Exactly solvable pieces for the mixed-spin (1/2, 5/2) Heisenberg model on the centred pyrochlore lattice, J = (1, 1)

Spins 1/2 (A sites) and 5/2 (B sites) sit on the infinite centred pyrochlore lattice (an extra site inside every tetrahedron). Its 3D cell has six sites (A1 to A4, B1, B2), and A2(0,1,0) is A2 shifted by (0,1,0) cells. Each cell's 20 bonds form two symmetry classes:
class 1, J₁ = 1: A1–A2, A1–A2(0,1,0), A1–A3, A1–A3(1,0,0), A1–A4, A1–A4(0,0,−1), A2–A3, A2–A3(1,−1,0), A2–A4, A2–A4(0,−1,−1), A3–A4, A3–A4(−1,0,−1) (making a connected net)
class 2, J₂ = 1: A1–B1, A1–B2, A2–B1(0,−1,0), A2–B2, A3–B1(−1,0,0), A3–B2, A4–B1(0,0,1), A4–B2 (spokes, making a connected net)
H = Σ J Sᵢ·Sⱼ counts each bond once, with ħ = 1. Bound the ground-state energy per site, e.

Decimal bounds are rounded outwards (lower ones down, upper ones up). Gaps and percentages come from the printed numbers.

Let cₖ be the mean of ⟨S·S⟩ over class k. The classes have 2 and 4/3 bonds per site, so e = 2c₁ + (4/3)c₂. An operator inequality on a small piece, averaged over its symmetry copies, constrains c₁ and c₂ in any state. Minimizing e under such constraints gives a lower bound. A piece's sites are numbered as listed, and a sum of spins shares its letter with its quantum number.

Single bonds allow −3/4 ≤ c₁ ≤ 1/4 for spins 1/2 and 1/2 and −7/4 ≤ c₂ ≤ 5/4 for spins 1/2 and 5/2, so e ≥ −23/6, with the optimum c = (−3/4, −7/4).

Stars.
(a) On the four-arm star {A1, A2, A3, B1, B2}, K = S₂+S₃+S₄+S₅ and T = S₁+K give S₁·K = (1/2)T(T+1) − (1/2)K(K+1) − 3/8, with minimum −7/2 at (K, T) = (6, 11/2) (next −3 at (5, 9/2), then −5/2 at (4, 7/2)). Its bonds 1–2, 1–3 (class 1) and 1–4, 1–5 (class 2) give 2c₁ + 2c₂ ≥ −7/2, which the last optimum's −5 violates.
(b) On the eight-arm star {A1, A2, A3, A4, A2(0,1,0), A3(1,0,0), A4(0,0,−1), B1, B2}, K = S₂+…+S₉ and T = S₁+K give S₁·K = (1/2)T(T+1) − (1/2)K(K+1) − 3/8, with minimum −9/2 at (K, T) = (8, 15/2) (next −4 at (7, 13/2), then −7/2 at (6, 11/2)). Its bonds 1–2, 1–3, 1–4, 1–5, 1–6, 1–7 (class 1) and 1–8, 1–9 (class 2) give 6c₁ + 2c₂ ≥ −9/2, which the last optimum's −8 violates.
By (a) and (b), e = (1/2)(2c₁ + 2c₂) + (1/6)(6c₁ + 2c₂) ≥ −7/4 − 3/4 = −5/2, now at c = (−1/4, −3/2).

Simplices.
(c) On the 5-site simplex {A1, A2, A3, A4, B2}, T = S₁+…+S₅ gives (the sum of all pairs' products among S₁, S₂, S₃, S₄, S₅) = (1/2)T(T+1) − 47/8, with minimum −11/2 at T = 1/2 (next −4 at 3/2, then −3/2 at 5/2). Its bonds 1–2, 1–3, 1–4, 2–3, 2–4, 3–4 (class 1) and 1–5, 2–5, 3–5, 4–5 (class 2) give 6c₁ + 4c₂ ≥ −11/2, which the last optimum's −15/2 violates.
By (c), e = (1/3)(6c₁ + 4c₂) ≥ −11/6, now at c = (1/12, −3/2).

Complete multipartite pieces gain nothing, as c = (1/12, −3/2) still satisfies all 3 inequalities kept for these pieces, which aren't listed here.

Pieces with weighted inner bonds.
(d) On the bow tie {A1, A2, B2, A2(0,1,0), B1}, K = S₂+S₃, L = S₄+S₅, M = K+L and T = S₁+M give 6S₁·M + S₄·S₅ + S₂·S₃ = 3T(T+1) − 3M(M+1) + (1/2)L(L+1) + (1/2)K(K+1) − 47/4, with minimum −37/2 at (K, L, M, T) = (2, 2, 4, 7/2), (2, 3, 5, 9/2) and (3, 3, 6, 11/2) (next −31/2), up to swapping like groups of sites. Its bonds 1–2, 1–4 (class 1) and 1–3, 1–5, 2–3, 4–5 (class 2), counted with their weights, give 12c₁ + 14c₂ ≥ −37/2, which the last optimum's −20 violates.
(e) On the 9-site piece {A1, A2, A3, A4, B2, A2(0,1,0), A3(1,0,0), A4(0,0,−1), B1}, K = S₂+S₃+S₄+S₅, L = S₆+S₇+S₈+S₉, M = K+L and T = S₁+M give 4S₁·M + S₆·S₇ + S₆·S₈ + S₆·S₉ + S₇·S₈ + S₇·S₉ + S₈·S₉ + S₂·S₃ + S₂·S₄ + S₂·S₅ + S₃·S₄ + S₃·S₅ + S₄·S₅ = 2T(T+1) − 2M(M+1) + (1/2)L(L+1) + (1/2)K(K+1) − 25/2, with minimum −15 at (K, L, M, T) = (1, 1, 2, 3/2), (1, 2, 3, 5/2) and (2, 2, 4, 7/2) (next −14 at (1, 3, 4, 7/2) and (2, 3, 5, 9/2)), up to swapping like groups of sites. Its twelve class-1 and eight class-2 bonds, counted with their weights, give 30c₁ + 14c₂ ≥ −15, which the last optimum's −37/2 violates.
By (d) and (e), e = (1/21)(12c₁ + 14c₂) + (1/21)(30c₁ + 14c₂) ≥ −37/42 − 5/7 = −67/42, now at c = (7/36, −125/84).

Trial states give upper bounds.
Put B1 and B2 down and A1, A2, A3 and A4 up in every cell. Then 0 of 12 and 8 of 8 bonds are antiparallel, so c = (1/4, −5/4) and e ≤ −7/6 < −1.1666.
On each antiparallel bond, with i up and j down, now apply exp(−2iθ SˣᵢSʸⱼ), and write s = sin θ, u = cos θ. These gates commute, and a partner of spin S shortens a site's mean spin by u^(2S). Summing 2S over a site's partners gives m = 10 (A1, A2, A3, A4) and 4 (B1, B2). With g = uᵐ⁻¹, a gated bond's ⟨S·S⟩ is multiplied by gᵢgⱼ + s(gᵢ + gⱼ), and any other's by u^(2S) for each partner that its ends don't share:
  c₁ = (1/4)u¹⁰
  c₂ = −(5/4)u¹² − (5/4)su³ − (5/4)su⁹
At s = 0.19, c ≈ (0.20802, −1.42858) and e ≤ −1.4887.
Or isolate the triangles {A1, A2(0,1,0), B1} and {A3, A4, B2}, repeated in every cell. Rotation-averaged ground states make all other bonds vanish. On {A1, A2(0,1,0), B1}, T = S₁+S₂+S₃ gives S₁·S₂ + S₁·S₃ + S₂·S₃ = (1/2)T(T+1) − 41/8, with minimum −13/4 at T = 3/2. So e ≤ (−2 × 13/4)/6 = −13/12 < −1.0833.

Each row keeps the pieces above it, except in the last column. Gaps run from the exact fractions above to the −1.4887 of the gated state, relative to its magnitude.
pieces added | inequalities kept for these pieces (the strongest for each left side) | e ≥ | gap | e ≥ from these and single bonds
single bonds | 4 | −3.8334 | 157% | −3.8334
stars | 6 | −2.5000 | 68% | −2.5000
simplices | 4 | −1.8334 | 23% | −1.8334
complete multipartite pieces | 3 | −1.8334 | 23% | −2.8334
pieces with weighted inner bonds | 76 | −1.5953 | 7.2% | −1.5953
The last column also rests on:
  4c₁ + 2c₂ ≥ −9/2, from equal weights on the complete bipartite graph of 2 + 3 sites {A1, A2, A3, A4, B2}
  for complete multipartite pieces, e = (1/3)c₂ + (1/2)(4c₁ + 2c₂) ≥ −7/12 − 9/4 = −17/6
Of the inequalities kept in all rows together, 83 aren't printed above, as no bound in the table needs them.

So −1.5953 ≤ e ≤ −1.4887. The gated state leaves slack 0.9961 in (d) and 1.2405 in (e). Multiplied by 1/21 and 1/21, that is 44% and 55% of the gap of 0.1066 (99% in all, owing to rounding). With e ≤ −1.4887, single bonds and the lettered inequalities force c₁ ≥ 0.070; −1.536 ≤ c₂ ≤ −1.221.